A particle in a polyomino of 15 squares

· A · · ·
B C D · ·
E F G H I
J K L M N
· O · · ·

A to O are unit squares. Bound the lowest eigenvalue λ of the continuum −∇² in the lettered region, with ψ = 0 on its walls. How much does λ rise when one square is removed?

Bounds, including those on each rise, are rounded outwards (lower ones down, upper ones up). Gaps and rises come from the printed bounds.

Enlarging the region lowers λ, so the enclosing 5×5 box gives λ ≥ π²(1/25 + 1/25) ≥ 0.7895. Rounding it into a disc of the same area 15 also lowers it (Faber–Krahn), so λ ≥ 2.4048²π/15 ≥ 1.211. Along a wall-to-wall chord of length ℓ, the kinetic energy is at least π²/ℓ² per unit probability. Summed over the axis-parallel chords through a point, 1/ℓ² is 1/25 + 1/25 = 2/25 in F and K; 1/25 + 1/9 = 34/225 in C, E, G, J and L; 1/9 + 1/9 = 2/9 in B and D; 1/25 + 1/4 = 29/100 in H, I, M and N; 1/25 + 1 = 26/25 in A and O. So λ ≥ 2π²/25 ≥ 0.7895.

The inscribed 3×3 rectangle BCDEFGJKL gives λ ≤ 2π²/9 ≤ 2.194. A better trial state mixes the normalized ground states of three rectangles, each extended by zero: u₁ on BCDEFGJKL (3×3, level 2.194), u₂ on EFGHIJKLMN (5×2, level 2.863) and u₃ on ACFKO (1×5, level 10.27). Where they overlap, (∫uᵢuⱼ, ∫∇uᵢ·∇uⱼ) is (0.593, 0.886) for u₁u₂; (0.648, 0.968) for u₁u₃; (0.336, 0.266) for u₂u₃. These are rounded to the safe side, and ψ = 10u₁ + 4u₂ + u₃ has ∫ψ² ≥ 180.088 and ∫|∇ψ|² ≤ 367.846, so λ ≤ 2.043.

Hersch's method gives each shared edge its own number p, and adds p∫ψ² over that edge to the energy on one side and −p∫ψ² on the other, which changes nothing in total. Each square then separates into intervals with these Robin coefficients at their ends (∞ at walls), and λ is at least the lowest square's level. The table gives each interval's two coefficients and its ground state, with rounded constants and coordinates measured within the square, and adds up the exact levels, each rounded down.

square | x ends: ground state | y ends: ground state | level ≥
A | (∞, ∞): sin(πx) | (−2.88, ∞): sinh(2.86(1−y)) | 9.869 − 8.187 = 1.682
B | (∞, −0.92): sin(0.486x) | (−0.46, ∞): sin(1.21(1−y)) | 0.236 + 1.455 = 1.691
C | (0.92, 0.47): cos(1.10x − 0.70) | (−0.52, 2.88): sin(0.690(1−y) + 0.24) | 1.210 + 0.475 = 1.685
D | (−0.47, ∞): sin(1.20(1−x)) | (−0.91, ∞): sin(0.515(1−y)) | 1.431 + 0.265 = 1.696
E | (∞, −0.7): sin(0.921x) | (0.44, 0.46): cos(0.914y − 0.45) | 0.847 + 0.836 = 1.683
F | (0.7, 0.19): cos(0.883x − 0.67) | (0.46, 0.52): cos(0.951y − 0.45) | 0.778 + 0.904 = 1.682
G | (−0.19, 1.18): sin(0.755(1−x) + 0.57) | (0.38, 0.91): cos(1.06y − 0.35) | 0.570 + 1.115 = 1.685
H | (−1.18, 1.21): sinh(1.18(1−x) + 2.1) | (0.32, ∞): sin(1.75(1−y)) | −1.386 + 3.067 = 1.681
I | (−1.21, ∞): sinh(0.811(1−x)) | (−0.06, ∞): sin(1.53(1−y)) | −0.658 + 2.345 = 1.687
J | (∞, −0.94): sin(0.422x) | (∞, −0.44): sin(1.23y) | 0.177 + 1.503 = 1.680
K | (0.94, 0.35): cos(1.05x − 0.73) | (2.88, −0.46): sin(0.771y + 0.26) | 1.104 + 0.595 = 1.699
L | (−0.35, 0.61): sin(0.207(1−x) + 0.33) | (∞, −0.38): sin(1.28y) | 0.042 + 1.645 = 1.687
M | (−0.61, 1.28): sinh(0.301(1−x) + 0.24) | (∞, −0.32): sin(1.34y) | −0.091 + 1.783 = 1.692
N | (−1.28, ∞): sinh(0.943(1−x)) | (∞, 0.06): sin(1.61y) | −0.889 + 2.585 = 1.696
O | (∞, ∞): sin(πx) | (∞, −2.88): sinh(2.86y) | 9.869 − 8.187 = 1.682

Hence λ ≥ 1.680, set by J. Subdividing tightens this. Each row below uses the optimal p on its grid for the lower bound, and Rayleigh–Ritz with piecewise biquadratic functions for the upper one. Graded parts grow as 1:3:5:… from both ends.

parts per side | numbers p | functions | lower | upper | gap/upper | time
1 | 20 | 41 | 1.687 | 1.810 | 6.8% | 10 ms
2 equal | 100 | 201 | 1.724 | 1.796 | 4.0% | 30 ms
4 equal | 440 | 881 | 1.755 | 1.790 | 2.0% | 70 ms
8 equal | 1840 | 3681 | 1.771 | 1.788 | 0.95% | 0.2 s
8 graded | 1840 | 3681 | 1.7783 | 1.7859 | 0.43% | 0.2 s
16 graded | 7520 | 15041 | 1.7834 | 1.7856 | 0.12% | 1.0 s

The certificate's 1.680 closes 82% of the gap between Faber–Krahn's 1.211 and the upper bound 1.7856.

Removing a square can only raise λ. The same method encloses the new level, here for seven of the squares, favouring the well-occupied ones, beside the (uncertified) probability that each held before. Rises are measured from [1.7834, 1.7856].

removed | probability | lower | upper | rise
B | 2.5% | 2.100 | 2.107 | 17% to 19%
C, which cuts off A | 10% | 2.553 | 2.559 | 42% to 44%
E | 7.4% | 2.403 | 2.410 | 34% to 36%
F | 29% | 3.398 | 3.403 | 90% to 91%
G | 18% | 3.206 | 3.215 | 79% to 81%
H | 2.9% | 2.012 | 2.016 | 12% to 14%
K, which cuts off O | 12% | 2.833 | 2.845 | 58% to 60%